Extinction rate of a population with one-way infection, death by isolation and triplet annihilation

Each site of an infinite chain is empty (0) or holds a particle (1). Strings of adjacent sites change as follows:
1 → 0 at rate 1
10 → 11 at rate 1
010 → 000 at rate 2
111 → 000 at rate 0.5
Bound the gap α above the empty state: the supremum of the rates at which the mean particle number decays exponentially from every finite start.

Bounds are rounded outwards (lower ones down, upper ones up). Percentages come from the printed bounds.

Let [w] count the occurrences of a pattern w, with * for any site, and let a prime denote the expected rate of change. Empty sites can be eliminated, as in [10] = [1] − [11]. Then
[1]′ = −2[1] + 3[11] − 3.5[111]
[11]′ = [1] − 3[11] + [1*1] − 2[111] − [1111]
[111]′ = [11] + [1*1] − 5.5[111] + [1*11] − 2[1111] − [11111]

Lower bounds. These equations need not close. It is enough to find a combination F, at least a multiple of the particle number, with F′ ≤ −γF in every finite configuration; then α ≥ γ.
- F = [1] has F′ = −2[1] + 3[11] − 3.5[111]. On the configurations 1, 11, 101, 111, 1001, 1011, 1101, 1111, −F′/F is 2.00, 0.50, 2.00, 1.17, 2.00, 1.00, 1.00, 1.50. In general −F′ − 0.5F = 1.5[010] + 2[111] ≥ 0, so α ≥ 0.5.
- F = [1] + [11] − [111] = [1] + [011] has F′ = −[1] − [11] − [1*11] + [1111] + [11111]. On the configurations 1, 11, 101, 111, 1001, 1011, 1101, 1111, −F′/F is 1.00, 1.00, 1.00, 1.25, 1.00, 1.25, 1.00, 1.40. In general −F′ − F = [0111] + [1011] + [01111] ≥ 0, so α ≥ 1.

Upper bounds. Ending the process once its particles span more than 3 sites only speeds the decay. The shapes 1, 11, 101, 111 then have the generator G = [[−4,1,0,0], [2,−3,0,1], [6,0,−8,1], [0,2,1,−4.5]]. The vector f = (14, 36, 17, 29) has −Gf = (20, 51, 23, 41.5) ≤ 1.44f, so α ≤ 1.44. Widths 2, 4, 6, 9, 12 with f optimized give 2.00, 1.23, 1.123, 1.10809, 1.10734 (the last in 4 s).

An F with F′ ≥ −γF likewise gives α ≤ γ. Linear programs over the patterns up to each length, verified in integers, give:
length | α ≥ | α ≤ | seconds
1 | 0.500 | 2.50 | 0.2
2 | 0.500 | 2.27 | 0.2
3 | 1.00 | 1.42 | 0.2
4 | 1.087 | 1.24 | 0.3
5 | 1.1052 | 1.141 | 0.4
6 | 1.10703 | 1.1173 | 0.7
8 | 1.10728 | 1.1085 | 14

So 1.10728 ≤ α ≤ 1.10734, a width of 0.0054% of the upper bound. Counts of single sites reach 45% of the upper bound.